Raising a lower bound a few operators at a time: two C–H σ bonds and one lone pair of the molecule CN(F)CF

The molecule C₂H₅F₂N (SMILES CN(F)CF, with its heavy atoms numbered from the left). Bond lengths in Å: C4–H9 1.10; C4–H10 1.09. We keep 6 electrons in 5 delocalized RHF/6-31G orbitals, named by their main parts, and freeze the other 36. Filled in the mean field: 1 = σ(C4–H9) + σ(C4–H10), 2 = σ(C4–H9) − σ(C4–H10) + p(F5), 3 = σ(C4–H9) − σ(C4–H10) − p(F5). Empty: 4 = σ*(C4–H9) + σ*(C4–H10), 5 = σ*(C4–H9) − σ*(C4–H10).

Let a_p and b_p remove an up and a down electron from orbital p, and E_pq = a_p†a_q + b_p†b_q. Then H = Σ h_pq E_pq + ½ Σ (pq|rs) (E_pq E_rs − δ_qr E_ps) is defined by these rounded integrals, with h_pq = h_qp and (pq|rs) = (qp|rs) = (rs|pq). Any others are set to zero. That can drop small repulsion integrals, apart from their mean field, which we add to h. With that and the rounding, this H is only a model of the active space. Energies are in millihartree.
h11 = −2984, h22 = −2804, h33 = −2636, h44 = −1954, h55 = −1938, h12 = 1, h13 = 1, h14 = −311, h15 = 43, h24 = −15, h25 = −161, h34 = −29, h35 = −180, h45 = −3
(11|11) = 614, (11|22) = 410, (11|33) = 422, (11|44) = 561, (11|55) = 518, (22|22) = 519, (22|33) = 507, (22|44) = 387, (22|55) = 418, (33|33) = 505, (33|44) = 402, (33|55) = 420, (44|44) = 554, (44|55) = 495, (55|55) = 553
(12|12) = 65, (13|13) = 79, (14|14) = 117, (15|15) = 54, (23|23) = 208, (24|24) = 28, (25|25) = 62, (34|34) = 42, (35|35) = 69, (45|45) = 102
(11|12) = −4, (11|13) = 13, (11|14) = 93, (11|15) = −17, (11|23) = 124, (11|25) = 32, (11|34) = −3, (11|35) = 8, (22|13) = −13, (22|14) = 45, (22|15) = −4, (22|23) = −94, (22|24) = 3, (22|25) = 23, (22|34) = 14, (22|35) = 58, (22|45) = −3, (33|12) = 5, (33|13) = −4, (33|14) = 35, (33|15) = −5, (33|23) = −83, (33|25) = 11, (33|34) = 8, (33|35) = 45, (33|45) = 4, (44|12) = 14, (44|13) = 32, (44|14) = 65, (44|15) = −25, (44|23) = 109, (44|24) = −12, (44|25) = 23, (44|34) = −18, (44|45) = 27, (55|12) = −30, (55|13) = −22, (55|14) = 47, (55|15) = 11, (55|23) = 110, (55|24) = 19, (55|25) = 46, (55|34) = 21, (55|35) = 23, (55|45) = −29
(12|13) = 70, (12|14) = −7, (12|15) = −21, (12|23) = −16, (12|24) = −21, (12|25) = 5, (12|34) = −28, (12|35) = 8, (12|45) = 71, (13|14) = −7, (13|15) = −28, (13|23) = 7, (13|24) = −25, (13|25) = 8, (13|34) = −35, (13|35) = 4, (13|45) = 80, (14|15) = −6, (14|23) = 7, (14|24) = 10, (14|25) = 55, (14|34) = 18, (14|35) = 59, (14|45) = −13, (15|24) = 33, (15|25) = −15, (15|34) = 41, (15|35) = −14, (15|45) = −44, (23|24) = 8, (23|25) = 27, (23|34) = −5, (23|35) = −31, (23|45) = −5, (24|34) = 33, (24|45) = −35, (25|35) = 56, (25|45) = 14, (34|35) = 5, (34|45) = −48, (35|45) = 14

E₀ is the lowest energy of this finite-basis H for N↑ = 3 up and N↓ = 3 down electrons. Write u_p = a_p†a_p and d_p = b_p†b_p for the occupations. ⟨H⟩ is linear in the moments, the expectation values of normal-ordered products, which make up the reduced density matrices (RDMs). As H is real, we can take the state to be real, so that a product and its adjoint have the same moment. We also average every state over exchanging up and down, so that ⟨d1⟩ = ⟨u1⟩ and so on. Minimizing ⟨H⟩ over all values of the moments that meet a chosen set of necessary conditions is a semidefinite program, and gives a lower bound (the variational 2-RDM method, or bootstrap).

The N-representability conditions that we impose are:
- Sum rules: ⟨(N↑ − 3)X⟩ = ⟨(N↓ − 3)X⟩ = 0, where X is 1, a_p†a_q or b_p†b_q.
- Box bounds: a product of occupations has a moment between 0 and 1, and any other moment is within ±0.5.
- ⟨A†A⟩ ≥ 0 for each single operator A that is a product of one or two creators or annihilators.
- The square O†O has ⟨O†O⟩ ≥ 0 for every real combination O of the operators in a chosen basis, so that their moment matrix ⟨A†B⟩ is positive semidefinite. It has a block for each way of changing N↑ and N↓, up to exchanging them: a†a (with b†b and 1), a†b, aa, ba, a†a†, a†b†, a and a†. Complete blocks give the P (pair), Q (hole pair) and G (particle–hole) conditions.

This H is small enough to diagonalize, so we do that first. To make a trial state, we take the main kets of the exact lowest state, and optimize and round their amplitudes. This trial state, which we don't normalize, gives an upper bound. In its kets, pq creates the singlet pair a_p†b_q† + a_q†b_p†, and pp creates a_p†b_p†.
ψ = 500|11 22 33⟩ − 30|22 33 44⟩ − 22|11 22 55⟩ + 17|11 23 55⟩ − 16|11 33 55⟩ − 14|11 22 44⟩ + 14|13 22 45⟩ − 13|22 33 55⟩ + 11|12 33 45⟩ + 10|11 23 44⟩ − 8|11 33 44⟩ + 6|13 22 44⟩ − 4|12 33 55⟩ − 4|13 22 55⟩ − 4|14 25 33⟩ + 3|12 33 44⟩ − 3|14 22 35⟩ + 3|22 44 55⟩ − 2|23 44 55⟩
Its energy is U ≈ −10590.517, and its correlation energy, counted from its first ket, is 33. The orbitals hold 1.98, 1.99, 1.99, 0.02 and 0.02 electrons. By the gap we mean U minus the lower bound, and by a gain or loss a rise or fall of the lower bound. We also solve with complete blocks beforehand, and use that bound and E₀ to judge our progress and decide when to stop.

We start with the operators that act only within orbitals {1, 3, 4, 5} or {2}:
Complete blocks: a, a†
Block a†a: all but a1†a2, a2†a1, a2†a3, a2†a4, a2†a5, a3†a2, a4†a2, a5†a2, b1†b2, b2†b1, b2†b3, b2†b4, b2†b5, b3†b2, b4†b2 and b5†b2
Block a†b: all but a1†b2, a2†b1, a2†b3, a2†b4, a2†b5, a3†b2, a4†b2 and a5†b2
Block aa: all but a2a1, a3a2, a4a2 and a5a2
Block ba: all but b2a1, b1a2, b3a2, b4a2, b5a2, b2a3, b2a4 and b2a5
Block a†a†: all but a1†a2†, a2†a3†, a2†a4† and a2†a5†
Block a†b†: all but a1†b2†, a2†b1†, a2†b3†, a2†b4†, a2†b5†, a3†b2†, a4†b2† and a5†b2†
The bound is then −14309.

At each step we look for single operators or small groups that would rule out the current minimizer, and shortlist them, mainly by cheap estimates that use ψ. We try each candidate by solving again, and keep the one that raises the bound most per operator. Those that we show or work through are picked afterwards: the winner, and a sample that favours large gains and violations. Choices are made before rounding, and ties or very near ties are broken arbitrarily. Gains, losses and computed bounds follow from the rounded gaps, so a very small gain or loss shows as zero. Moments, matrix entries, weights and other diagnostics are each rounded from unrounded values, so they can disagree in the last digits, or show as zero when small. Numbers are computed in floating point unless they are called proved. Proved bounds are rounded outwards, and the windows between them come from the printed numbers, as do percentages. By the minimizer we mean the optimal moments, taken near their analytic centre if they aren't unique.

The dual solution is a certificate: it writes ⟨H⟩ as the bound plus nonnegative terms, such as weighted squares. A term's slack is its value in ψ, so the slacks add up to the gap and show where the bound, or ψ, falls short. In a tight certificate, an operator's square can therefore have a large weight only if the operator nearly annihilates ψ. A certificate's split into squares isn't unique, so squares that we quote in different places can come from different splits.

Step 1. The gap is 3718. We try 28 candidates, and show 14.
(a) The minimizer has ⟨a2†b5†b4a3⟩ = 0.5 (0.00 in ψ; coefficient −20 in ⟨H⟩, counting every term with this moment), ⟨d5a1†a2⟩ = 0.5 (0.00 in ψ; coefficient −120 in ⟨H⟩), ⟨u1d5⟩ = 0.01, ⟨u2d5⟩ = 0.01, ⟨u3d4⟩ = 0.01 and ⟨a1†b5†b4a3⟩ = 0.00. For O = b2a5 − 0.7 b3a4 − 0.7 b1a5,
⟨O†O⟩ = ⟨u2d5⟩ + 0.49⟨u3d4⟩ + 0.49⟨u1d5⟩ − 1.4⟨a2†b5†b4a3⟩ − 1.4⟨d5a1†a2⟩ + 0.98⟨a1†b5†b4a3⟩ = 0.01 + 0.00 + 0.00 − 0.70 − 0.70 + 0.00 = −1.39, against 0.01 in ψ.
Adding b2a5 would constrain ⟨a1†b4†b5a2⟩, ⟨a2†b5†b3a5⟩, ⟨a2†b5†b4a4⟩, ⟨a1†b4†b2a5⟩ and 9 more, whose box-bound terms have slack 141 + 112 + 70 + 66 + 332 = 721. It gains 713.
(b) The minimizer has ⟨d2a2†a3⟩ = 0.5 (0.00 in ψ; coefficient −376 in ⟨H⟩) and ⟨d3a2†a5⟩ = 0.5 (0.00 in ψ; coefficient 44 in ⟨H⟩). For A = a2†b3†, B = a2†b2† and C = a5†b3†,
⟨A†A⟩ = 1 − ⟨u2⟩ − ⟨u3⟩ + ⟨u2d3⟩ = 0
⟨A†B⟩ = −⟨a2†a3⟩ + ⟨d2a2†a3⟩ = 0.51, ⟨B†B⟩ = 1 − 2⟨u2⟩ + ⟨u2d2⟩ = 0.00
⟨A†C⟩ = −⟨a2†a5⟩ + ⟨d3a2†a5⟩ = 0.53, ⟨B†C⟩ = ⟨a2†b2†b5a3⟩ = 0.00, ⟨C†C⟩ = 1 − ⟨u3⟩ − ⟨u5⟩ + ⟨u3d5⟩ = 0.00
So O = A − 0.7B − 0.7C has ⟨O†O⟩ = −1.5, against less than 0.01 in ψ.
Adding a2†b3† would constrain ⟨d2a2†a3⟩, ⟨d3a2†a3⟩, ⟨a1†b1†b3a2⟩, ⟨a2†b3†b5a5⟩ and 10 more, whose box-bound terms have slack 409 + 386 + 141 + 104 + 321 = 1361. It gains 1356.
Gains from other candidates: a1†a2 → 1148; a2†a3 → 1286; a3†a2 → 1279; a4†a2 → 618; b1†b2 → 1148; b2†b1 → 1159; b2†b3 → 1286; a2†b1 → 581; a2†b3 → 1355; a2†b5 → 705; a3†b2 → 1333; a3†b2† → 1356.
We keep a2†b3†. To see why a2†b3† and a5†b5† go together, note that a2†b3†|11 23 55⟩ = −a5†b5†|11 22 33⟩. These kets have amplitudes 17 and 500 in ψ, so they cancel in a2†b3† + 0.034 a5†b5†. Its square averages to 0.00040 in ψ, against 0.0015 for a2†b3† alone. The new certificate has a2†b3† in the square of a2†b3† − 0.21 a2†b2† − 0.2 a3†b3† + 0.07 a1†b1† + 0.06 a5†b5† + …, with weight 1934, and its cross terms with a2†b3† supply all of the coefficient 280 of ⟨a1†b1†b3a2⟩ in ⟨H⟩.

Step 2. The gap is 2362. We try 27 candidates, and show 13.
Terms with most slack, taking at most one from each block: 284(0.5 + ⟨a1†b4†b5a2⟩) has 141; 284(0.5 + ⟨a1†b5†b4a2⟩) has 141; 280(0.5 + ⟨a1†b2†b1a3⟩) has 140.
(a) The minimizer has ⟨a1†b2†b1a3⟩ = −0.5 (0.00 in ψ; coefficient 280 in ⟨H⟩), ⟨a1†b5†b4a2⟩ = −0.5 (0.00 in ψ; coefficient 284 in ⟨H⟩), ⟨u1⟩ = 0.99, ⟨u4⟩ = 0.01, ⟨u1u2⟩ = 0.99, ⟨u1u3⟩ = 0.98, ⟨u4u5⟩ = 0.01 and ⟨a1†a5†a4a3⟩ = 0.00. For O = a2†a1 + 0.7 b3†b1 + 0.7 b5†b4,
⟨O†O⟩ = [⟨u1⟩ − ⟨u1u2⟩] + 0.49[⟨u1⟩ − ⟨u1u3⟩] + 0.49[⟨u4⟩ − ⟨u4u5⟩] + 1.4⟨a1†b2†b1a3⟩ + 1.4⟨a1†b5†b4a2⟩ + 0.98⟨a1†a5†a4a3⟩ = 0.00 + 0.00 + 0.00 − 0.70 − 0.70 + 0.00 = −1.40, against 0.01 in ψ.
Adding a2†a1 would constrain ⟨a1†b4†b5a2⟩, ⟨a1†b5†b4a2⟩, ⟨a1†b2†b1a3⟩, ⟨a1†a4†a5a2⟩ and 17 more, whose box-bound terms have slack 141 + 141 + 140 + 76 + 446 = 944. It gains 939.
(b) The minimizer has ⟨a2†b5†b3a5⟩ = −0.5 (0.00 in ψ; coefficient 224 in ⟨H⟩), ⟨u2⟩ = 0.99, ⟨u3⟩ = 0.99, ⟨u5⟩ = 0.01, ⟨u2d5⟩ = 0.00 and ⟨u3d5⟩ = 0.00. For O = a3†b5† + a5†b2†,
⟨O†O⟩ = [1 − ⟨u3⟩ − ⟨u5⟩ + ⟨u3d5⟩] + [1 − ⟨u2⟩ − ⟨u5⟩ + ⟨u2d5⟩] + 2⟨a2†b5†b3a5⟩ = 0.00 + 0.00 − 1.00 = −1.00, against less than 0.01 in ψ.
Adding a5†b2† would constrain ⟨a1†b4†b5a2⟩, ⟨a2†b5†b3a5⟩, ⟨a2†b5†b4a4⟩, ⟨a1†b4†b2a5⟩ and 9 more, whose box-bound terms have slack 141 + 112 + 70 + 66 + 323 = 712. It gains 700.
(c) For O = a1†a2 + 0.7 b1†b3 + 0.7 b4†b5,
⟨O†O⟩ = [⟨u2⟩ − ⟨u1u2⟩] + 0.49[⟨u3⟩ − ⟨u1u3⟩] + 0.49[⟨u5⟩ − ⟨u4u5⟩] + 1.4⟨a1†b2†b1a3⟩ + 1.4⟨a1†b5†b4a2⟩ + 0.98⟨a1†a5†a4a3⟩ = 0.00 + 0.00 + 0.00 − 0.70 − 0.70 + 0.00 = −1.40, against 0.01 in ψ.
Adding a1†a2 would constrain ⟨a1†b4†b5a2⟩, ⟨a1†b5†b4a2⟩, ⟨a1†b2†b1a3⟩, ⟨a1†a4†a5a2⟩ and 17 more, whose box-bound terms have slack 141 + 141 + 140 + 76 + 446 = 944. It gains 929.
Gains from other candidates: a2†a1, b1†b2 and b2†b1 → 946; a2†a4 → 749; b1†b2 → 929; b2†b1 → 939; b2†b4 → 749; b3†b2 → 404; a2†b5 → 520; b5a2 → 707; b2a4 → 608; b2a5 → 707.
We keep a2†a1. Since a2†a1 puts an electron into the nearly full orbital 2, it nearly annihilates ψ, and its square averages to only 0.0042 there. The new certificate has a2†a1 in the square of a2†a1 + 0.38 a1†a3 + 0.3 b4†b5 + 0.3 b5†b4 + …, with weight 466, and its cross terms with a2†a1 supply all of the coefficient 284 of ⟨a1†b5†b4a2⟩ in ⟨H⟩.

In tables, O combines the new operators, and perhaps some already in the basis, so that its square has a negative average at the minimizer.

Step 3. The gap is 1423. We try 24 candidates, and show 6.
Slack in each block or other part of the certificate, leaving out any that rounds to zero: box bounds 1397, single operators 1, a†a 11, a†b 4, ba 2, a†a† 1, a†b† 7.
The off-diagonal moments that lower the minimizer's energy most, relative to ψ, are ⟨d1a2†a3⟩ = −0.5 (0.00 in ψ; coefficient 496 in ⟨H⟩), ⟨u4a2†a3⟩ = −0.5 (0.00 in ψ; coefficient 304 in ⟨H⟩), ⟨u4a2†a5⟩ = −0.5 (0.00 in ψ; coefficient 232 in ⟨H⟩) and ⟨a2†b5†b3a5⟩ = −0.5 (0.00 in ψ; coefficient 224 in ⟨H⟩).
The minimizer has ⟨u4a2†a5⟩ = −0.5 (0.00 in ψ; coefficient 232 in ⟨H⟩), ⟨a1†b4†b2a5⟩ = −0.5 (0.00 in ψ; coefficient 132 in ⟨H⟩), ⟨u4⟩ = 0.01, ⟨u5⟩ = 0.02, ⟨u1u5⟩ = 0.01, ⟨u2u4⟩ = 0.01, ⟨u4u5⟩ = 0.01 and ⟨a1†b4†b5a5⟩ = 0.00. For O = a2†a4 − 0.7 a5†a4 + 0.7 b1†b5,
⟨O†O⟩ = [⟨u4⟩ − ⟨u2u4⟩] + 0.49[⟨u4⟩ − ⟨u4u5⟩] + 0.49[⟨u5⟩ − ⟨u1u5⟩] + 1.4⟨u4a2†a5⟩ + 1.4⟨a1†b4†b2a5⟩ − 0.98⟨a1†b4†b5a5⟩ = 0.00 + 0.00 + 0.00 − 0.70 − 0.70 + 0.00 = −1.40, against 0.01 in ψ.
Adding a2†a4 would constrain ⟨a2†b5†b4a4⟩, ⟨a2†b4†b5a4⟩, ⟨a2†b4†b3a4⟩, ⟨a1†b4†b2a5⟩ and 12 more, whose box-bound terms have slack 70 + 70 + 66 + 66 + 393 = 665. It gains 671.
Other candidates:
add | O | ⟨O†O⟩ | in ψ | gain
a2†a5 | a2†a5 + 0.6 u4 − 0.6 b1†b5 − 0.6 d4 | −1.8 | 0.01 | 655
a4†a2 | a4†a2 − 0.8 a1†a3 − 0.8 a4†a5 − 0.8 b1†b3 − 0.8 b4†b5 | −2.2 | 1.0 | 495
b2†b4 | b2†b4 − 0.6 a5†a4 − 0.6 b3†b1 − 0.6 b5†b4 | −1.8 | 0.01 | 670
b2†b5 | b2†b5 − 0.6 a1†a5 − 0.6 u4 + 0.6 d4 | −1.8 | 0.01 | 655
a5†b2† | a5†b2† + 0.7 a1†b4† + 0.7 a3†b5† | −1.4 | <0.01 | 444
We keep a2†a4. Since a2†a4 puts an electron into the nearly full orbital 2, it nearly annihilates ψ, and its square averages to only 0.0012 there. The new certificate has a2†a4 in the square of a2†a4 − 0.21 a2†a1 − 0.11 b4†b5 + 0.17 + …, with weight 647, and its cross terms with a2†a4 supply all of the coefficient −140 of ⟨a2†b5†b4a4⟩ in ⟨H⟩.

Step 4. The gap is 752. We try 24 candidates, and show 11.
Terms with most slack: 224(0.5 + ⟨a2†b5†b3a5⟩) has 112; 220(0.5 + ⟨a1†b5†b2a4⟩) has 110.
(a) The minimizer has ⟨a1†b5†b2a5⟩ = 0.5 (0.00 in ψ; coefficient −60 in ⟨H⟩), ⟨a2†b5†b4a5⟩ = −0.5 (0.00 in ψ; coefficient 56 in ⟨H⟩), ⟨u5⟩ = 0.02, ⟨u1u5⟩ = 0.02, ⟨u2u5⟩ = 0.01, ⟨u4u5⟩ = 0.02 and ⟨u5a1†a4⟩ = 0.00. For O = b2†b5 − 0.7 a1†a5 + 0.7 a4†a5,
⟨O†O⟩ = [⟨u5⟩ − ⟨u2u5⟩] + 0.49[⟨u5⟩ − ⟨u1u5⟩] + 0.49[⟨u5⟩ − ⟨u4u5⟩] − 1.4⟨a1†b5†b2a5⟩ + 1.4⟨a2†b5†b4a5⟩ + 0.98⟨u5a1†a4⟩ = 0.01 + 0.00 + 0.00 − 0.70 − 0.70 + 0.00 = −1.39, against 0.01 in ψ.
Adding b2†b5 would constrain ⟨a2†b5†b3a5⟩, ⟨a1†b5†b2a4⟩, ⟨a1†b2†b5a4⟩, ⟨a1†b5†b2a5⟩ and 9 more, whose box-bound terms have slack 112 + 110 + 103 + 30 + 192 = 547. It gains 548.
(b) The minimizer has ⟨a1†a2†a5a3⟩ = −0.5 (0.00 in ψ; coefficient 32 in ⟨H⟩), ⟨a2†b4†b5a3⟩ = 0.5 (0.00 in ψ; coefficient −20 in ⟨H⟩), ⟨u2⟩ = 0.98, ⟨u2u3⟩ = 0.97 and ⟨a1†b5†b4a5⟩ = 0.00. For O = b3†b2 − 0.7 a4†a5 − 0.7 b1†b5,
⟨O†O⟩ = [⟨u2⟩ − ⟨u2u3⟩] + 0.49[⟨u5⟩ − ⟨u4u5⟩] + 0.49[⟨u5⟩ − ⟨u1u5⟩] − 1.4⟨a2†b4†b5a3⟩ + 1.4⟨a1†a2†a5a3⟩ + 0.98⟨a1†b5†b4a5⟩ = 0.01 + 0.00 + 0.00 − 0.70 − 0.70 + 0.00 = −1.39, against 0.01 in ψ.
Adding b3†b2 would constrain ⟨a2†b5†b3a3⟩, ⟨d1a2†a3⟩, ⟨a1†a2†a5a3⟩, ⟨a1†b3†b2a4⟩ and 7 more, whose box-bound terms have slack 62 + 28 + 16 + 14 + 70 = 190. It gains 190.
(c) The minimizer has ⟨a2†b5†b4a3⟩ = 0.5 (0.00 in ψ; coefficient −20 in ⟨H⟩), ⟨u3⟩ = 0.98, ⟨u4⟩ = 0.02, ⟨u2d5⟩ = 0.00 and ⟨u3d4⟩ = 0.01. For O = a4†b3† − a5†b2†,
⟨O†O⟩ = [1 − ⟨u3⟩ − ⟨u4⟩ + ⟨u3d4⟩] + [1 − ⟨u2⟩ − ⟨u5⟩ + ⟨u2d5⟩] − 2⟨a2†b5†b4a3⟩ = 0.01 + 0.00 − 1.00 = −0.99, against 0.01 in ψ.
Adding a5†b2† would constrain ⟨a2†b5†b3a5⟩, ⟨a2†b5†b3a3⟩, ⟨a1†b5†b2a5⟩, ⟨a2†b5†b4a5⟩ and 3 more, whose box-bound terms have slack 112 + 62 + 30 + 28 + 56 = 288. It gains 284.
Gains from other candidates: a2†a5 → 548; a5†a2 → 326; a2†b1 → 185; b4a2 → 187; b5a2 → 277; b2a5 → 277; a1†b2† → 225; a2†b5† → 285.
We keep b2†b5. The new certificate has b2†b5 in the square of b2†b5 + 0.29 b1†b4 − 0.14 d4 + 0.12 a3†a5 + …, with weight 941, and its cross terms with b2†b5 supply all of the coefficient 224 of ⟨a2†b5†b3a5⟩ in ⟨H⟩.

Step 5. The gap is 204.3. We try 24 candidates, and show 7.
Slack by part: box bounds 164, a†a 27, a†b 4, ba 4, a†a† 1, a†b† 4.
Terms with most slack: 124(0.5 − ⟨a2†b5†b3a3⟩) has 62; 56(0.5 + ⟨d1a2†a3⟩) has 28; 28(0.5 + ⟨a1†b3†b2a4⟩) has 14.
add | O | ⟨O†O⟩ | in ψ | gain
a2†a3 | a2†a3 + 0.7 b1†b4 − 0.7 b5†b4 | −1.4 | 0.01 | 167.3
b2†b3 | b2†b3 + 0.7 a1†a4 − 0.7 a5†a4 | −1.4 | 0.01 | 167.7
b3†b2 | b3†b2 + 0.7 a1†a3 + 0.7 a1†a4 | −1.4 | 0.01 | 165.8
a2†b3 | a2†b3 − a3†b1 | −1.0 | 0.01 | 90.6
b5a2 | b5a2 − b4a3 | −1.0 | 0.01 | 63.6
a4†b2† | a4†b2† − a4†b3† | −1.0 | <0.01 | 36.1
a5†b2† | a4†b3† − a5†b2† | −1.0 | 0.01 | 74.2
We keep b2†b3.

Step 6. The gap is 36.6. We try 26 candidates.
Terms with most slack: the square of b2†b5 + 0.3 a2†a4 + 0.26 b1†b4 + 0.3 + … with weight 747 has 12; the square of a2†b2† + 0.54 a1†b1† + 0.5 a2†b3† + 0.26 a3†b3† + … with weight 295 has 5.
Off the diagonal, the energy is lowered most by ⟨a1†b2†b5a4⟩ = −0.11 (−0.03 in ψ; coefficient 220 in ⟨H⟩), ⟨a2†b3†b5a5⟩ = −0.09 (−0.03 in ψ; coefficient 224 in ⟨H⟩), ⟨a2†b2†b5a5⟩ = −0.11 (−0.03 in ψ; coefficient 124 in ⟨H⟩) and ⟨a1†b2†b4a5⟩ = −0.10 (−0.02 in ψ; coefficient 132 in ⟨H⟩).
As a check, we then solve for each operator not yet in block a†a, with these gains: a1†a2 → 11.9; a2†a3 → 1.4; a2†a5 → 0.5; a3†a2 → 5.4; a4†a2 → 5.3; a5†a2 → 16.8; b1†b2 → 11.6; b2†b1 → 0.2; b2†b4 → 0.2; b3†b2 → 5.4; b4†b2 → 5.6; b5†b2 → 13.9.
And for each not yet in block a†b: a1†b2 → 0.7; a2†b1 → 0.0; a2†b3 → 2.4; a2†b4 → 2.4; a2†b5 → 2.4; a3†b2 → 1.7; a4†b2 → 6.1; a5†b2 → 8.6.
And for each not yet in block aa: a2a1 → 0.0; a3a2 → 0.0; a4a2 → 1.3; a5a2 → 0.4.
And for each not yet in block ba: b2a1 → 3.8; b1a2 → 3.8; b3a2 → 1.2; b4a2 → 0.6; b5a2 → 1.2; b2a3 → 1.2; b2a4 → 0.6; b2a5 → 1.2.
And for each not yet in block a†a†: a1†a2† → 1.5; a2†a3† → 0.0; a2†a4† → 1.7; a2†a5† → 0.9.
And for each not yet in block a†b†: a1†b2† → 15.8; a2†b1† → 16.0; a2†b4† → 0.1; a2†b5† → 2.7; a3†b2† → 5.7; a4†b2† → 0.1; a5†b2† → 2.4.
The best of these is also the best of our candidates. We keep a5†a2.

Step 7. The gap is 19.83. We try 26 candidates.
Slack by part: a†a 13.9, a†b 2.5, ba 0.3, a†a† 1.2, a†b† 1.9.
Terms with most slack: the square of a2†a4 − 0.65 a2†a1 + 0.25 a3†a4 + 0.24 a1†a5 + … with weight 538 has 7; the square of a3†b3 − a2†b2 + 0.32 a1†b1 + 0.29 a5†b5 + … with weight 209 has 2.1; the square of a2†b3† + 0.93 a2†b2† + 0.88 a1†b1† − 0.27 a4†b1† + … with weight 135 has 1.4.
Off the diagonal, the energy is lowered most by ⟨a1†b2†b4a5⟩ = −0.08 (−0.02 in ψ; coefficient 132 in ⟨H⟩), ⟨a2†b3†b5a5⟩ = −0.064 (−0.034 in ψ; coefficient 224 in ⟨H⟩) and ⟨a2†b3†b4a4⟩ = −0.06 (−0.02 in ψ; coefficient 132 in ⟨H⟩).
As a check, we then solve for each operator not yet in block a†a, with these gains: a1†a2 → 8.74; a2†a3 → 2.67; a2†a5 → 0.40; a3†a2 → 3.23; a4†a2 → 6.02; b1†b2 → 7.82; b2†b1 → 0.71; b2†b4 → 0.22; b3†b2 → 3.16; b4†b2 → 6.76; b5†b2 → 0.73.
And for each not yet in block a†b: a1†b2 → 0.47; a2†b1 → 0.02; a2†b3 → 1.75; a2†b4 → 1.71; a2†b5 → 1.91; a3†b2 → 1.65; a4†b2 → 1.22; a5†b2 → 3.65.
And for each not yet in block aa: a2a1 → 0.00; a3a2 → 0.00; a4a2 → 0.53; a5a2 → 0.82.
And for each not yet in block ba: b2a1 → 0.16; b1a2 → 0.16; b3a2 → 0.78; b4a2 → 0.23; b5a2 → 0.57; b2a3 → 0.78; b2a4 → 0.23; b2a5 → 0.57.
And for each not yet in block a†a†: a1†a2† → 1.42; a2†a3† → 0.09; a2†a4† → 1.57; a2†a5† → 1.40.
And for each not yet in block a†b†: a1†b2† → 6.50; a2†b1† → 6.49; a2†b4† → 0.19; a2†b5† → 1.49; a3†b2† → 4.90; a4†b2† → 0.17; a5†b2† → 1.22.
The best of these is also the best of our candidates. We keep a1†a2.

If a square averages to −v at the minimizer, forcing it up to zero should raise the bound by about kv²/2, where k is its stiffness. A new operator often gains more than that, since it allows other squares too. One extra solve gives the stiffness of every square: 1/k = gᵀ(∇²Φ)⁻¹g, where g is the gradient of that average with respect to the independent moments, and Φ = −μ Σ log det is the interior-point solver's barrier, summed over the blocks and scalar inequalities, at the central path's point with μ = gap/200. These estimates can be a poor guide, so we leave them out at steps where box bounds account for much of the gap.

Step 8. The gap is 11.09. We try 26 candidates, and show 9.
Terms with most slack: the square of a2†a4 + 0.45 a1†a5 + 0.4 a3†a4 − 0.23 a1†a2 + … with weight 737 has 2.9; the square of a2†b2 − 0.97 a3†b3 − 0.31 a1†b1 − 0.27 a5†b5 + … with weight 216 has 2.1; the square of a2†b2† + 0.74 a2†b3† + 0.62 a1†b1† + 0.14 a4†b4† + … with weight 146 has 0.8.
Off the diagonal, the energy is lowered most by ⟨a1†b2†b4a5⟩ = −0.07 (−0.02 in ψ; coefficient 132 in ⟨H⟩), ⟨a2†b3†b5a5⟩ = −0.056 (−0.034 in ψ; coefficient 224 in ⟨H⟩), ⟨a2†b3†b4a4⟩ = −0.047 (−0.020 in ψ; coefficient 132 in ⟨H⟩) and ⟨a1†b1†b4a4⟩ = −0.073 (−0.059 in ψ; coefficient 234 in ⟨H⟩).
add | lowest eigenvector of the enlarged matrix | eigenvalue −v | eigenvector's square in ψ | k | kv²/2 | gain
a4†a2 | 0.8 b1†b5 + 0.6 b3†b4 + 0.1 b1†b4 + 0.08 a4†a2 + … | −0.0062 | 0.0029 | 73000 | 1.4 | 2.56
b3†b2 | 0.6 b3†b2 + 0.6 a1†a4 − 0.2 d2 + 0.2 d3 + … | −0.0093 | 0.0011 | 2700 | 0.12 | 1.00
b4†b2 | 0.6 a1†a5 + 0.6 a2†a4 + 0.5 a3†a4 + 0.1 b4†b2 + … | −0.010 | 0.0053 | 47000 | 2.4 | 4.27
a5†b2 | 0.8 a1†b4 + 0.6 a3†b5 − 0.1 a1†b5 − 0.09 a5†b2 + … | −0.0075 | 0.0028 | 70000 | 2.0 | 1.72
b3a2, b2a3 | 0.7 b5a5 + 0.7 b4a4 + 0.07 b3a2 + 0.07 b2a3 + … | −0.010 | 0.0034 | 23000 | 1.2 | 1.04
a1†b2† | 0.8 a1†b2† + 0.5 a4†b3† + 0.2 a3†b1† + 0.09 a5†b3† + … | −0.013 | 0.0020 | 2400 | 0.20 | 2.86
a2†b1† | 0.8 a2†b1† + 0.5 a3†b4† + 0.2 a1†b3† + 0.09 a3†b5† + … | −0.013 | 0.0020 | 2400 | 0.20 | 2.87
a2†b5† | 0.7 a1†b4† + 0.6 a2†b5† + 0.4 a2†b3† − 0.2 a3†b3† + … | −0.0031 | 0.00037 | 41000 | 0.20 | 0.47
a3†b2† | 0.7 a2†b3† + 0.7 a3†b2† + 0.08 a5†b5† + 0.07 a1†b1† + … | −0.010 | 0.0024 | 53000 | 2.7 | 3.07
We keep b4†b2.

Step 9. The gap is 6.82. We try 28 candidates, and show 11.
Slack by part: a†a 3.7, a†b 2.5, ba 0.1, a†b† 0.5.
Terms with most slack: the square of a2†b2 − 0.9 a3†b3 − 0.28 a1†b1 − 0.26 a5†b5 + … with weight 233 has 2.1; the square of b2†b5 + 0.91 b1†b4 + 0.86 b3†b5 + 0.34 a1†a3 + … with weight 397 has 1.0.
(a) The minimizer has ⟨a2†b3†b2a3⟩ = −0.0043 (0.002 in ψ; coefficient 416 in ⟨H⟩), ⟨u5a2†a3⟩ = −0.0061 (−0.0037 in ψ; coefficient 216 in ⟨H⟩), ⟨d5a2†a3⟩ = −0.0054 (−0.0032 in ψ; coefficient 440 in ⟨H⟩), ⟨u3⟩ = 0.9916, ⟨u5⟩ = 0.015, ⟨u2u3⟩ = 0.9849 and ⟨u5d5⟩ = 0.005. For O = a2†a3 + b2†b3 + 0.5 u5 + 0.5 d5,
⟨O†O⟩ = 2[⟨u3⟩ − ⟨u2u3⟩] + 0.5⟨u5⟩ + 2⟨a2†b3†b2a3⟩ + 2⟨u5a2†a3⟩ + 2⟨d5a2†a3⟩ + 0.5⟨u5d5⟩ = 0.0134 + 0.0075 − 0.0086 − 0.0122 − 0.0108 + 0.0025 = −0.0082, against 0.0058 in ψ.
Adding a2†a3 would give the enlarged matrix the lowest eigenvalue −0.0056, whose eigenvector's square has stiffness 140000, which suggests a gain of 2.2. It gains 2.01.
(b) The minimizer has ⟨a2†b3†b2a3⟩ = −0.004 (0.002 in ψ; coefficient 416 in ⟨H⟩) and ⟨a2†b3†b5a5⟩ = −0.057 (−0.034 in ψ; coefficient 224 in ⟨H⟩). For A = a2†b3†, B = a3†b2† and C = a5†b5†,
⟨A†A⟩ = 1 − ⟨u2⟩ − ⟨u3⟩ + ⟨u2d3⟩ = 0.005
⟨A†B⟩ = ⟨a2†b3†b2a3⟩ = −0.0043, ⟨B†B⟩ = 1 − ⟨u2⟩ − ⟨u3⟩ + ⟨u2d3⟩ = 0.005
⟨A†C⟩ = ⟨a2†b3†b5a5⟩ = −0.057, ⟨B†C⟩ = ⟨a2†b3†b5a5⟩ = −0.057, ⟨C†C⟩ = 1 − 2⟨u5⟩ + ⟨u5d5⟩ = 0.98
So O = A + B + 0.1C has ⟨O†O⟩ = −0.012, against 0.0026 in ψ.
Adding a3†b2† would give eigenvalue −0.0078 and stiffness 61000, so we expect 1.9. It gains 2.49.
Gains from other candidates: b5†b2 → 0.52; a2†b3 → 1.27; a2†b4 → 0.09; a2†b5 → 0.21; a3†b2 → 1.89; b3a2 and b2a3 → 0.39; b2a3 → 0.14; a2†b1† → 0.57; a5†b2† → 0.16.
We keep a3†b2†. The operator a3†b2† − 0.8 a3†b3† puts an electron into the combination of orbitals φ2 − 0.8φ3 (where φ_p is orbital p), which already holds 1.00 down electrons. So its square averages to only 0.000008 in ψ, against 0.0015 for a3†b2† alone. The new certificate has a3†b2† in the square of a3†b2† + 0.99 a2†b3† − 0.82 a2†b2† − 0.71 a3†b3† − 0.13 a5†b3† + …, with weight 268, and its cross terms with a3†b2† supply −70 of the coefficient −124 of ⟨a2†b3†b5a3⟩ in ⟨H⟩.

Step 10. The gap is 4.33. We try 27 candidates, and show 6.
Terms with most slack: the square of a2†b2 − 0.52 a1†b1 − 0.41 a5†b5 + 0.4 a3†b3 + … with weight 136 has 0.8; the square of a1†a3 + 0.96 a2†a1 + 0.94 a4†a5 + 0.89 a1†a2 + … with weight 255 has 0.7.
add | eigenvector | −v | in ψ | k | kv²/2 | gain
a4†a2 | 0.5 b1†b5 + 0.5 b3†b4 − 0.3 a3†a4 + 0.04 a4†a2 + … | −0.00044 | 0.00037 | 460000 | 0.04 | 0.08
b1†b2 | 0.4 b1†b2 + 0.4 a1†a2 + 0.4 b4†b5 + 0.3 a4†a5 + … | −0.0017 | 0.0012 | 290000 | 0.42 | 0.67
b3†b2 | 0.6 a1†a4 + 0.6 b3†b2 − 0.3 d2 − 0.2 a3†a5 + … | −0.0031 | 0.00083 | 8000 | 0.04 | 0.20
a5†b2 | 0.7 a1†b4 + 0.7 a3†b5 − 0.2 a1†b5 − 0.06 a5†b2 + … | −0.0037 | 0.0010 | 130000 | 0.89 | 0.69
a2†b1† | 0.8 a2†b1† + 0.4 a3†b4† + 0.2 a1†b3† − 0.1 a2†b3† + … | −0.0045 | 0.00074 | 6000 | 0.06 | 0.39
a2†b5† | 0.7 a2†b5† + 0.4 a1†b4† + 0.4 a2†b3† − 0.3 a3†b5† + … | −0.0020 | 0.00024 | 61000 | 0.12 | 0.24
We keep a5†b2.

Step 11. The gap is 3.64. We try 26 candidates, and show 8.
add | eigenvector | −v | in ψ | k | kv²/2 | gain
b1†b2 | 0.4 b1†b2 + 0.4 a1†a2 + 0.4 b4†b5 + 0.4 a4†a5 + … | −0.0016 | 0.0011 | 310000 | 0.40 | 0.63
b2†b4 | 0.7 b2†b4 − 0.7 a2†a4 − 0.1 b2†b5 − 0.1 b3†b4 + … | −0.0025 | 0.00039 | 49000 | 0.15 | 0.24
a2†b3 | 0.6 a2†b3 − 0.5 a1†b1 − 0.4 a3†b3 + 0.4 a2†b2 + … | −0.00079 | 0.0018 | 220000 | 0.07 | 0.09
a3†b2 | 0.5 a3†b2 + 0.5 a1†b1 − 0.5 a2†b2 + 0.3 a3†b3 + … | −0.0018 | 0.00060 | 130000 | 0.21 | 0.27
b3a2 | 0.8 b5a5 + 0.5 b4a4 + 0.09 b4a1 + 0.05 b3a2 + … | −0.0021 | 0.0018 | 88000 | 0.19 | 0.16
a1†b2† | 0.8 a1†b2† + 0.5 a4†b3† + 0.2 a5†b3† + 0.2 a3†b1† + … | −0.0034 | 0.00054 | 3900 | 0.02 | 0.24
a2†b1† | 0.8 a2†b1† + 0.5 a3†b4† + 0.2 a3†b5† + 0.2 a1†b3† + … | −0.0034 | 0.00054 | 3900 | 0.02 | 0.24
a5†b2† | 0.6 a5†b2† + 0.4 a4†b1† + 0.4 a3†b2† − 0.3 a2†b2† + … | −0.0016 | 0.00024 | 69000 | 0.09 | 0.21
We keep b1†b2.

Step 12. The gap is 3.01. We try 27 candidates, and show 7.
Terms with most slack: the square of a4†a5 + 0.94 a1†a3 + 0.93 a2†a1 + 0.81 a1†a2 + … with weight 285 has 0.6; the square of a2†b2 + 0.66 a1†b4 − 0.55 a5†b5 − 0.44 a3†b5 + … with weight 78 has 0.32.
add | eigenvector | −v | in ψ | k | kv²/2 | gain
a2†b3 | 0.6 a2†b3 + 0.4 a2†b2 − 0.3 a3†b3 + 0.3 a1†b4 + … | −0.0012 | 0.0013 | 210000 | 0.15 | 0.22
a2†b5 | 0.7 a2†b5 + 0.6 a1†b4 + 0.2 a3†b5 + 0.2 a2†b2 + … | −0.0028 | 0.00058 | 31000 | 0.12 | 0.27
b3a2 | 0.7 b5a5 + 0.7 b4a4 + 0.09 b4a1 + 0.04 b3a2 + … | −0.0017 | 0.0018 | 210000 | 0.30 | 0.15
b2a3 | 0.7 b5a5 + 0.7 b4a4 + 0.09 b1a4 + 0.04 b2a3 + … | −0.0017 | 0.0018 | 210000 | 0.30 | 0.15
a1†a2† | 0.7 a1†a3† − 0.6 a1†a2† − 0.2 a3†a4† − 0.2 a1†a5† + … | −0.00027 | 0.000065 | 420000 | 0.02 | 0.03
a2†b1† | 0.8 a2†b1† + 0.5 a3†b4† + 0.3 a1†b3† + 0.2 a1†b5† + … | −0.0023 | 0.00037 | 6800 | 0.02 | 0.17
a2†b5† | 0.7 a2†b5† + 0.4 a1†b4† + 0.3 a3†b2† + 0.3 a2†b3† + … | −0.0020 | 0.00017 | 81000 | 0.16 | 0.31
We keep a2†b5†. The new certificate has a2†b5† in the square of a3†b2† + 0.96 a2†b3† + 0.89 a5†b3† + 0.8 a2†b5† + …, with weight 102, and its cross terms with a2†b5† supply 157 of the coefficient 232 of ⟨d2a3†a5⟩ in ⟨H⟩.

Step 13. The gap is 2.695. We try 26 candidates.
Slack by part: a†a 1.69, a†b 0.44, ba 0.35, a†a† 0.01, a†b† 0.21.
As a check, we then solve for each operator not yet in block a†a, with these gains: a2†a3 → 0.048; a2†a5 → 0.187; a3†a2 → 0.053; a4†a2 → 0.081; b2†b1 → 0.059; b2†b4 → 0.079; b3†b2 → 0.104; b5†b2 → 0.232.
And for each not yet in block a†b: a1†b2 → 0.014; a2†b1 → 0.006; a2†b3 → 0.127; a2†b4 → 0.029; a2†b5 → 0.226; a3†b2 → 0.155; a4†b2 → 0.121.
And for each not yet in block aa: a2a1 → 0.000; a3a2 → 0.000; a4a2 → 0.000; a5a2 → 0.056.
And for each not yet in block ba: b2a1 → 0.001; b1a2 → 0.001; b3a2 → 0.205; b4a2 → 0.000; b5a2 → 0.027; b2a3 → 0.205; b2a4 → 0.000; b2a5 → 0.027.
And for each not yet in block a†a†: a1†a2† → 0.048; a2†a3† → 0.002; a2†a4† → 0.001; a2†a5† → 0.117.
And for each not yet in block a†b†: a1†b2† → 0.108; a2†b1† → 0.109; a2†b4† → 0.029; a4†b2† → 0.023; a5†b2† → 0.137.
The best of these is also the best of our candidates. We keep b5†b2.

Step 14. The gap is 2.463. We try 26 candidates, and show 7.
(a) The minimizer has ⟨a2†b2†b5a5⟩ = −0.044 (−0.031 in ψ; coefficient 124 in ⟨H⟩) and ⟨u2d5⟩ = 0.0074 (0.0068 in ψ). For A = a2†b5, B = a5†b2, C = a5†b3 and D = a4†b1,
⟨A†A⟩ = ⟨u5⟩ − ⟨u2d5⟩ = 0.00334
⟨A†B⟩ = −⟨a2†b2†b5a5⟩ = 0.0440, ⟨B†B⟩ = ⟨u2⟩ − ⟨u2d5⟩ = 0.99
⟨A†C⟩ = −⟨a2†b3†b5a5⟩ = 0.0396, ⟨B†C⟩ = ⟨a2†a3⟩ − ⟨d5a2†a3⟩ = 0.00, ⟨C†C⟩ = ⟨u3⟩ − ⟨u3d5⟩ = 0.99
⟨A†D⟩ = −⟨a1†b2†b4a5⟩ = 0.027, ⟨B†D⟩ = −⟨a1†b5†b4a2⟩ = 0.00, ⟨C†D⟩ = −⟨a1†b5†b4a3⟩ = 0.00, ⟨D†D⟩ = ⟨u1⟩ − ⟨u1d4⟩ = 0.99
So O = A − 0.04B − 0.04C − 0.03D has ⟨O†O⟩ = −0.00091, against 0.00025 in ψ.
Adding a2†b5 would give eigenvalue −0.0032 and stiffness 15000, so we expect 0.077. It gains 0.249.
(b) The minimizer has ⟨a2†b5†b2a5⟩ = −0.0025 (0.0005 in ψ; coefficient 124 in ⟨H⟩). For A = a2†a5, B = a3†a5 and C = b2†b5,
⟨A†A⟩ = ⟨u5⟩ − ⟨u2u5⟩ = 0.0043
⟨A†B⟩ = −⟨u5a2†a3⟩ = 0.0043, ⟨B†B⟩ = ⟨u5⟩ − ⟨u3u5⟩ = 0.0047
⟨A†C⟩ = ⟨a2†b5†b2a5⟩ = −0.0025, ⟨B†C⟩ = ⟨a2†b5†b3a5⟩ = 0.0004, ⟨C†C⟩ = ⟨u5⟩ − ⟨u2u5⟩ = 0.0043
So O = A − 0.8B + 0.6C has ⟨O†O⟩ = −0.0014, against 0.0013 in ψ.
Adding a2†a5 would give eigenvalue −0.0029 and stiffness 78000, so we expect 0.33. It gains 0.223.
Gains from other candidates: a3†a2 → 0.064; a2†b3 → 0.147; b3a2 → 0.204; b3a2 and b2a3 → 0.455; b5a2 → 0.037.
We keep a2†b5. Note that a2†b5|11 23 55⟩ = a5†b3|11 22 33⟩. These kets have amplitudes 17 and 500 in ψ, so they cancel in a2†b5 − 0.034 a5†b3. Its square averages to 0.0016 in ψ, against 0.0027 for a2†b5 alone. The new certificate has a2†b5 in the square of a2†b5 + 0.42 a1†b4 − 0.21 a1†b1 − 0.14 a5†b5 − 0.05 a5†b3 + …, with weight 150, and its cross terms with a2†b5 supply 43 of the coefficient 184 of ⟨d5a2†a5⟩ in ⟨H⟩.

Step 15. The gap is 2.214. We try 28 candidates, and show 10.
Terms with most slack: the square of a4†a5 + 0.9 a1†a3 + 0.83 a1†a2 + 0.66 b4†b5 + … with weight 253 has 0.6; the square of b4a4 + 0.54 b5a5 + 0.22 b4a1 + 0.22 b1a4 + … with weight 89 has 0.31; the square of a1†b4 + 0.7 a3†b5 + 0.69 a2†b2 + 0.66 a2†b5 + … with weight 93 has 0.21.
add | eigenvector | −v | in ψ | k | kv²/2 | gain
a2†a5 | 0.7 a2†a5 + 0.7 b2†b5 − 0.2 a2†a4 − 0.08 u1 + … | −0.0022 | 0.00029 | 65000 | 0.16 | 0.153
a3†b2 | 0.6 a3†b2 + 0.5 a1†b1 − 0.4 a2†b2 + 0.4 a3†b3 + … | −0.0017 | 0.00023 | 150000 | 0.22 | 0.249
a4†b2 | 0.9 a1†b5 + 0.5 a3†b4 + 0.2 a1†b4 − 0.03 a4†b2 + … | −0.00089 | 0.00013 | 500000 | 0.20 | 0.164
b3a2 | 0.8 b5a5 + 0.6 b4a4 + 0.1 b4a1 + 0.04 b3a2 + … | −0.0015 | 0.0018 | 240000 | 0.27 | 0.170
b3a2, b2a3 | 0.8 b5a5 + 0.6 b4a4 + 0.08 b4a1 + 0.08 b1a4 + … | −0.0033 | 0.00028 | 130000 | 0.71 | 0.393
b2a3 | 0.8 b5a5 + 0.6 b4a4 + 0.1 b1a4 + 0.04 b2a3 + … | −0.0015 | 0.0018 | 240000 | 0.27 | 0.170
a2†a3† | 0.6 a3†a5† − 0.6 a2†a3† + 0.5 a1†a4† − 0.2 a1†a5† + … | −0.00018 | 0.000025 | 370000 | 0.006 | 0.009
a2†a4† | 0.8 a3†a4† − 0.5 a2†a4† + 0.3 a1†a5† − 0.2 a3†a5† + … | −0.00011 | 0.000090 | 1100000 | 0.007 | 0.012
a1†b2†, a2†b1†, a2†b4† | 0.7 a1†b2† + 0.6 a2†b1† − 0.3 a2†b4† + 0.3 a3†b4† + … | −0.0025 | 0.00011 | 32000 | 0.10 | 0.294
a5†b2† | 0.7 a2†b5† + 0.7 a5†b2† + 0.2 a1†b4† + 0.2 a4†b1† + … | −0.0018 | 0.00039 | 78000 | 0.13 | 0.109
We keep a3†b2. The operator a3†b2 − 1.2 a2†b2 puts an electron into the combination of orbitals φ3 − 1.2φ2, which already holds 1.00 up electrons. So its square averages to only 0.000071 in ψ, against 0.0048 for a3†b2 alone. The new certificate has a3†b2 in the square of a2†b2 − 0.89 a3†b2 + 0.41 a3†b5 + 0.4 a1†b4 + …, with weight 148.

Steps 16 and 17, showing only what we keep:
step | gap | add | O | ⟨O†O⟩ | in ψ | gain
16 | 1.965 | b3a2, b2a3 | b4a4 + 0.9 b5a5 + 0.1 b1a1 + 0.07 b3a3 + 0.06 b3a2 + 0.06 b2a3 | −0.0030 | 0.0025 | 0.371
17 | 1.594 | a4†b2 | a1†b5 + 0.8 a3†b4 − 0.06 a5†b1 − 0.05 a4†b3 − 0.04 a4†b2 | −0.0012 | 0.00036 | 0.104

With 18 operators added, the bound is −10592.007 and the gap is 1.490. We stop here, because little is left to gain in this way.

To judge what completing one block would gain, we can add up kv²/2 over the negative eigenvectors that it would have at the last minimizer:
block | lowest eigenvalue | Σ kv²/2 | gain
a†a | −0.0013 | 0.17 | 0.152
a†b | −0.0013 | 0.036 | 0.123
aa | −0.00021 | 0.022 | 0.030
ba | −0.00066 | 0.035 | 0.059
a†a† | −0.00054 | 0.068 | 0.125
a†b† | −0.0015 | 0.083 | 0.090
Completing every block, which gives all of P, Q and G, would leave a gap of 1.189. Adding the T1 and T2 conditions as well, ⟨O†O + OO†⟩ ≥ 0 for every cubic O, would leave 0.179.

To see which of the first 16 choices still matter, we take each out of the final basis in turn:
operators | gain when added | loss if removed now
a2†b3† | 1356 | 0.844
a2†a1 | 939 | 3.03
a2†a4 | 671 | 23.75
b2†b5 | 548 | 109.6
b2†b3 | 167.7 | 43.5
a5†a2 | 16.8 | 4.15
a1†a2 | 8.74 | 0.678
b4†b2 | 4.27 | 1.497
a3†b2† | 2.49 | 0.780
a5†b2 | 0.69 | 0.819
b1†b2 | 0.63 | 0.474
a2†b5† | 0.31 | 0.261
b5†b2 | 0.232 | 0.332
a2†b5 | 0.249 | 0.219
a3†b2 | 0.249 | 0.198
b3a2, b2a3 | 0.371 | 0.349

The sum-of-squares certificate for the conditions that we chose, rounded to rational numbers and verified in exact arithmetic, proves E₀ ≥ −10592.007. These are some of its main squares:
weight | operator | slack
660 | b1†b4 + 0.74 b2†b5 + 0.49 b3†b5 + 0.24 a1†a4 + … | 0.11
648 | a2†a4 + 0.41 a1†a5 + 0.3 a3†a4 + 0.19 a1†a4 + … | 0.07
338 | a2†a1 + 0.62 a5†a4 + 0.6 a4†a5 + 0.52 a1†a3 + … | 0.22
271 | a3†a4 + 0.8 a1†a5 + 0.24 b3†b4 − 0.22 b2†b5 + … | 0.04
199 | a1†b4 + 0.85 a3†b5 − 0.33 a3†b2 − 0.28 a1†b1 + … | 0.04
142 | b4†b5 + 0.98 a4†a5 + 0.86 b1†b3 + 0.85 a1†a3 + … | 0.53

With the trial state, we have proved −10592.007 ≤ E₀ ≤ −10590.517, a window of 1.490, or 4.5% of ψ's correlation energy. Our earlier diagonalization gave E₀ ≈ −10590.696, so the lower bound is off by 1.311 and the upper by 0.179.